Handy–Bessis bounds for the potential −15x² + 8x on −1 < x < 1

A particle is held in −1 < x < 1 by hard walls, where ψ = 0. It has H = p² + V, with V = −15x² + 8x and ħ = 2m = 1. Bound the lowest level, E₀.

Bounds, including derived ones, are rounded outwards (lower ones down, upper ones up). Widths and widening factors come from the printed numbers.

The lowest state has no node, so μₜ = ∫xᵗψ dx are the moments of a positive measure. For a test function h, (H − E)h = R with
  R = −h″ + (−15x² + 8x − E)h.
At E = E₀, ∫Rψ dx = −σ₋h(−1) − σ₊h(1), where σ₋ = |ψ′| at x = −1 and σ₊ = |ψ′| at x = 1. Taking h = xᵗ gives
  −15μₜ₊₂ + 8μₜ₊₁ − Eμₜ − t(t − 1)μₜ₋₂ + σ₋·(−1)ᵗ + σ₊ = 0
With μ₀ = 1, in terms of E, μ₁, μ₂ and μ₃,
  σ₊ = 0.5E − 4μ₁ + 0.5Eμ₁ + 3.5μ₂ + 7.5μ₃
  σ₋ = 0.5E − 4μ₁ − 0.5Eμ₁ + 11.5μ₂ − 7.5μ₃
  μ₄ = (−2 + E − 8μ₁ + 15μ₂ − Eμ₂ + 8μ₃)/15
  μ₅ = (−16 + 8E − 154μ₁ + 15Eμ₁ − 8Eμ₂ + 289μ₃ − 15Eμ₃)/225

Their Hankel matrix must be positive, also when weighted by 1 − x². For instance,
  μ₂μ₄ − μ₃² = (−2μ₂ + Eμ₂ − 8μ₁μ₂ + 15μ₂² − Eμ₂² + 8μ₂μ₃ − 15μ₃²)/15 ≥ 0
Where that fails, some h has R > 0 and is not negative at a wall, which the integral above forbids at E₀. At E = −3.6,
  h = −x⁴ + x³ + 0.6x² − 0.8x + 0.63
  h″ = −12x² + 6x + 1.2
  R = 15x⁶ − 23x⁵ − 4.6x⁴ + 20.4x³ − 1.69x² − 3.84x + 1.068
R is positive for −1 < x < 1, with minimum 0.21 at x ≈ −0.632. As h > 0 too, the local energy E + R/h exceeds E, and E₀ > −3.6 (Barta).
At E = −1.75,
  h = x⁸ − 20x⁷ + 10x⁶ + 32x⁵ − 43x⁴ + 13.5x³ + 14.8x² − 25.5x + 17.21
  h″ = 56x⁶ − 840x⁵ + 300x⁴ + 640x³ − 516x² + 81x + 29.6
  R = −15x¹⁰ + 308x⁹ − 308.25x⁸ − 435x⁷ + 862.5x⁶ + 349.5x⁵ − 489.25x⁴ − 115.475x³ + 79.75x² + 12.055x + 0.5175
R is positive for −1 < x < 1, with minimum 0.092 at x ≈ −0.0694. Also h > 0, so E₀ > −1.75.
At E = 0,
  h = −x⁶ + 2x⁴ − 1.1x³ − 0.5x² + 1.13x − 0.46
  h″ = −30x⁴ + 24x² − 6.6x − 1
  R = 15x⁸ − 8x⁷ − 30x⁶ + 32.5x⁵ + 28.7x⁴ − 20.95x³ − 8.06x² + 2.92x + 1
R is positive for −1 < x < 1, with minimum 0.091 at x ≈ −0.323. Here h(−1) = 0.01 and h(1) = 0.07, and h changes sign at x ≈ 0.579 and just inside the wall. Kept only where h < 0, so that hR < 0, the test function is a trial state of energy below E, so E₀ < 0.
At E = −1.42,
  h = −x⁸ + 2x⁷ − 0.3x⁶ − 3.4x⁵ + 5x⁴ − 2x³ − 1.6x² + 3.41x − 2.087
  h″ = −56x⁶ + 84x⁵ − 9x⁴ − 68x³ + 60x² − 12x − 3.2
  R = 15x¹⁰ − 38x⁹ + 19.08x⁸ + 51.44x⁷ − 46.626x⁶ − 18.828x⁵ + 24.1x⁴ + 1.21x³ − 3.687x² + 0.1462x + 0.23646
R is positive for −1 < x < 1, with minimum 0.024 at x ≈ −0.317. Here h(−1) = 0.003 and h(1) = 0.023, and h changes sign at x ≈ 0.984 and just inside the wall, so E₀ < −1.42.
The table has the best bounds found as more moments are used, each with an exactly checked h. Diagonalization guides the search for E. The interval's width is relative to the first excitation energy, E₁ − E₀ ≈ 7.88.

moments up to | matrix size | E₀ | width | seconds
x² | 2 | ≥ −23.1 | — | 0.02
x⁴ | 3 | ≥ −10.6 | — | 0.04
x⁶ | 4 | [−3.0, 3.6] | 0.84 | 0.04
x⁸ | 5 | [−2.6, −0.3] | 0.29 | 0.05
x¹⁰ | 6 | [−1.69, −1.45] | 0.030 | 0.05
x¹² | 7 | [−1.564, −1.511] | 0.0067 | 0.06
x¹⁴ | 8 | [−1.5387, −1.5350] | 4.7×10⁻⁴ | 0.06
x¹⁶ | 9 | [−1.53746, −1.53700] | 5.8×10⁻⁵ | 0.07
x²⁰ | 11 | [−1.5372284, −1.5372263] | 2.7×10⁻⁷ | 0.1

With moments up to x¹⁰: leaving out the matrix weighted by 1 − x² widens the interval to [−2.1, −1.45], by a factor of 2.7.

Let E* be the lowest level for V = −7.5x² + 8x. With test functions h,
  R = −h″ + (−7.5x² + 8x − E)h
  −7.5μₜ₊₂ + 8μₜ₊₁ − Eμₜ − t(t − 1)μₜ₋₂ + σ₋·(−1)ᵗ + σ₊ = 0
  σ₊ = 0.5E − 4μ₁ + 0.5Eμ₁ − 0.25μ₂ + 3.75μ₃
  σ₋ = 0.5E − 4μ₁ − 0.5Eμ₁ + 7.75μ₂ − 3.75μ₃
  μ₄ = (−4 + 2E − 16μ₁ + 15μ₂ − 2Eμ₂ + 16μ₃)/15
At E = −0.6,
  h = x⁶ − x⁵ − 4x⁴ + 4x³ + 0.5x² − 2.94x + 2.565
  h″ = 30x⁴ − 20x³ − 48x² + 24x + 1
  R = −7.5x⁸ + 15.5x⁷ + 22.6x⁶ − 62.6x⁵ − 4.15x⁴ + 48.45x³ + 5.5425x² − 5.244x + 0.539
R is positive for −1 < x < 1, with minimum 0.031 at x ≈ 0.160. Also h > 0, so E* > −0.6.
At E = 0.6,
  h = −x⁶ + 1.8x⁴ − 1.3x³ + 1.33x − 0.76
  h″ = −30x⁴ + 21.6x² − 7.8x
  R = 7.5x⁸ − 8x⁷ − 12.9x⁶ + 24.15x⁵ + 18.52x⁴ − 9.195x³ − 5.26x² + 0.922x + 0.456
R is positive for −1 < x < 1, with minimum 0.017 at x ≈ −0.360. Here h(−1) = 0.01 and h(1) = 0.07, and h changes sign at x ≈ 0.657 and just inside the wall, so E* < 0.6.
Moments up to x²⁰ put E* in [0.06992758, 0.06992764], and E* − E₀ in [1.60715388, 1.60715604].